Delsarte–Yudin bounds for 10 axes on ℝP⁵ with the soft-core repulsion 1/(1 + (r/0.8)⁶)

N = 10 undirected axes in ℝ⁶ act as classical particles. Two at an angle θ have the distance r = sin θ. The energy E sums 1/(1 + (r/0.8)⁶) over all 45 pairs, and E₀ is its minimum. Particles may coincide.

Bounds, including those on the energy's second difference in N, are rounded outwards (lower ones down, upper ones up). Gaps and the slack on the trial come from the printed bounds.

Write 1/(1 + (r/0.8)⁶) as f(t), with t = cos²θ. The zonal polynomials of ℝP⁵ are P₁ = (6t − 1)/5, P₂ = (80t² − 48t + 3)/35, P₃ = (112t³ − 120t² + 30t − 1)/21, P₄ = (2304t⁴ − 3584t³ + 1680t² − 240t + 5)/165, P₅ = (5632t⁵ − 11520t⁴ + 8064t³ − 2240t² + 210t − 3)/143, … By the addition theorem, each structure factor S_k = 1 + (1/5) Σ_pairs P_k(t) is a sum of squares. For h = Σ c_k P_k,
E = 50 c₀ − 5 h(1) + Σ_pairs (f − h) + 5 Σ_(k≥1) c_k S_k,
so E₀ ≥ 50 c₀ − 5 h(1) if h ≤ f and c₁, c₂, … ≥ 0. Numerically f = 0.340 + 0.787 P₁ + 0.192 P₂ − 0.280 P₃ − 0.135 P₄ + 0.0565 P₅ + 0.0525 P₆ + … The negative P₃ term rules out h = f.

Linear programs find h, and interval arithmetic proves h ≤ f. The dual optimum (uncertified) gives a particle w partners at each contact point t, and its first negative S_k shows the least degree worth trying next.
degree | t (w) with w ≥ 0.01 | f(t) | lower bound | next S_k ≤ −0.002 (k ≤ 14) | seconds
1 | 0.074 (9) | 0.248 | 11.1711 | – | 0.05

The best of 300 descents has, numerically, 2 kinds of site (6 + 4). Its pairs lie at t = 0.016 (×3), 0.056 (×6), 0.079 (×12), 0.084 (×24), where f = 0.2156, 0.2374, 0.2513, 0.2541 (at the unrounded t). Its S_k start 0.00059, 0.98, 1.2, 0.75, 1.2, 0.90. Its verified energy gives 11.1711 ≤ E₀ ≤ 11.1844. Random positions average 15.292, so the correlation energy (the amount that the upper bound saves) is 4.108. Relative to the correlation energy, the gap is 0.32% at degree 1.

A short certificate is exactly
h = 0.3042 + 0.504 P₁,
with h ≤ f proved on 8 subintervals. It has h(1) = 0.8082 against f(1) = 1, so E₀ ≥ 11.1690. Its slack on the trial is 0.0154. From unrounded values, S₁ supplies 9.7% of that. The table shares out the rest, assigning the trial's pairs to the nearest local minimum of f − h.
t | P₁ | f | h | pairs | share of slack
0.074 | −0.111 | 0.2482 | 0.2482 | 45 | 90.3%
1 | 1 | 1.0000 | 0.8082 | 0 | 0%

The same h gives E₀ ≥ 0.1521N² − 0.4041N for every N.
N | lower | upper
8 | 6.5016 | 6.5420
9 | 8.6832 | 8.7457
10 | 11.1690 | 11.1844
11 | 13.9590 | 14.0381
12 | 17.0532 | 17.1154
With the best bounds for 10, this puts E₀(11) − 2E₀(10) + E₀(9) between 0.27 and 0.45.